A ground-state bootstrap for the J₁–J₂ XX chain

Each site n ∈ ℤ has a spin ½, with Pauli matrices Xₙ, Yₙ, Zₙ, and

H = Σₙ [XₙXₙ₊₁ + YₙYₙ₊₁ − 0.5 (XₙXₙ₊₂ + YₙYₙ₊₂)].

Without a trial state, bound ⟨YₙYₙ₊₁⟩ and the energy per site, e, in every translation-invariant ground state.

Bounds are rounded outwards (lower ones down, upper ones up). Widths and percentages come from the printed bounds.

A ground state is stationary and no local operator A can lower its energy, so ⟨[H, A]⟩ = 0 and ⟨A†[H, A]⟩ ≥ 0. Here

[H, Xₙ] = 2i(−Yₙ₋₁Zₙ − ZₙYₙ₊₁ + 0.5Yₙ₋₂Zₙ + 0.5ZₙYₙ₊₂),
[H, Yₙ] = 2i(Xₙ₋₁Zₙ + ZₙXₙ₊₁ − 0.5Xₙ₋₂Zₙ − 0.5ZₙXₙ₊₂),
[H, Zₙ] = 2i(−Xₙ₋₁Yₙ + Yₙ₋₁Xₙ + XₙYₙ₊₁ − YₙXₙ₊₁ + 0.5Xₙ₋₂Yₙ − 0.5Yₙ₋₂Xₙ − 0.5XₙYₙ₊₂ + 0.5YₙXₙ₊₂).

A semidefinite program over locally translation-invariant density matrices on four spins gives only ⟨YₙYₙ₊₁⟩ ≥ −1. Each line adds one equation, or the real part of one inequality, rescaled and with its strings translated to the origin. It was picked for its gain and brevity, from up to 12 violated ones tried at that step. Its value at the previous optimum and the program's new bound follow. Any last steps that gained almost nothing are left out.
- A = 2Y₁ − 2Y₂ − iZ₁X₂: ⟨16X₁X₂ − 2Y₁Y₂ + 8Z₁Z₂ − 5X₁X₃ − 2Y₁Y₃ − 2X₁X₄⟩ ≤ −4 (was 0.00), and now ⟨YₙYₙ₊₁⟩ ≥ −0.985.

Starting afresh from ⟨YₙYₙ₊₁⟩ ≤ 1:
- A = 3X₁ + iZ₁Y₂: ⟨2X₁X₂ + 17Y₁Y₂ − 2X₁X₃ − 4Y₁Y₃ − 3Y₁Y₄⟩ ≤ −6 (was 10.00), and now ⟨YₙYₙ₊₁⟩ ≤ 0.034.
- A = 2X₁ + iY₁Z₂ + 2iZ₁Y₂: ⟨10X₁X₂ + 14Y₁Y₂ − 4Z₁Z₂ − 2X₁X₃ − Y₁Y₃ − 4X₁X₄ − 4Y₁Y₄⟩ ≤ −8 (was −5.27), and now ⟨YₙYₙ₊₁⟩ ≤ −0.015.
- A = X₁ − 2X₂ − iY₁Z₂: ⟨5Y₁Y₂ + 2Z₁Z₂ − X₁X₃ − Y₁Y₃ − Y₁Y₄⟩ ≤ −2 (was −1.72), and now ⟨YₙYₙ₊₁⟩ ≤ −0.039.

Starting afresh from e ≤ 1.001:
- A = Z₁ − Z₂ + 2iY₁X₂: ⟨6X₁X₂ + 6Y₁Y₂ − 4Z₁Z₂ − X₁X₃ − Y₁Y₃ − X₁X₄ − Y₁Y₄⟩ ≤ −4 (was 7.12), and now e ≤ 0.001.
- A = Y₁ − 2Y₂ + 2iX₁Z₂: ⟨14X₁X₂ + 4Y₁Y₂ + 4Z₁Z₂ − X₁X₃ − 8Y₁Y₃ − 4X₁X₄⟩ ≤ −8 (was 4.00), and now e ≤ −0.231.
- A = 2X₂ + iY₁Z₂ − iZ₁Y₂: ⟨X₁X₂ + 5Y₁Y₂ + Z₁Z₂ − 4X₁X₃ − Y₁Y₃ + X₁X₄ − Y₁Y₄⟩ ≤ −2 (was 0.98), and now e ≤ −0.513.

The state may be averaged over complex conjugation and over the Pauli strings that commute with H, which settles many equations. With the remaining ones that fit the window (for single strings A within it), and the inequalities of all A on k adjacent spins, the bounds are as follows. Widths are those of e, relative to the estimate |e| ≈ 1.73842 from the trial state below.

spins | k | equations | ⟨YₙYₙ₊₁⟩ | e | width / |e| | time
3 | 1 | 0 | −1 to 0.501 | −2.001 to 0.001 | 115% | 0.05 s
4 | 2 | 0 | −0.983 to −0.119 | −2.001 to −0.731 | 73% | 0.09 s
5 | 3 | 6 | −0.910 to −0.264 | −1.844 to −1.089 | 43% | 0.4 s
6 | 4 | 18 | −0.882 to −0.321 | −1.844 to −1.374 | 27% | 8 s

A matrix-product state of bond dimension 32 has ⟨YₙYₙ₊₁⟩ = −0.5981 and proves e ≤ −1.73842. On six spins:

conditions | ⟨YₙYₙ₊₁⟩
equations only | −0.937 to 0.712
equations, k = 1 | −0.937 to 0.325
equations, k = 2 | −0.937 to −0.167
equations, k = 3 | −0.884 to −0.312
equations, k = 4 | −0.882 to −0.321
e ≤ −1.73842 only | −0.919 to −0.270
equations, k = 4, e ≤ −1.73842 | −0.821 to −0.403

On six spins positivity alone gives e ≥ −1.844, and commutators add nothing to these digits. Without a trial state, the best bounds are −0.882 ≤ ⟨YₙYₙ₊₁⟩ ≤ −0.321 and −1.844 ≤ e ≤ −1.374. They come from the first table's row for six spins. The programs' certificates are not printed.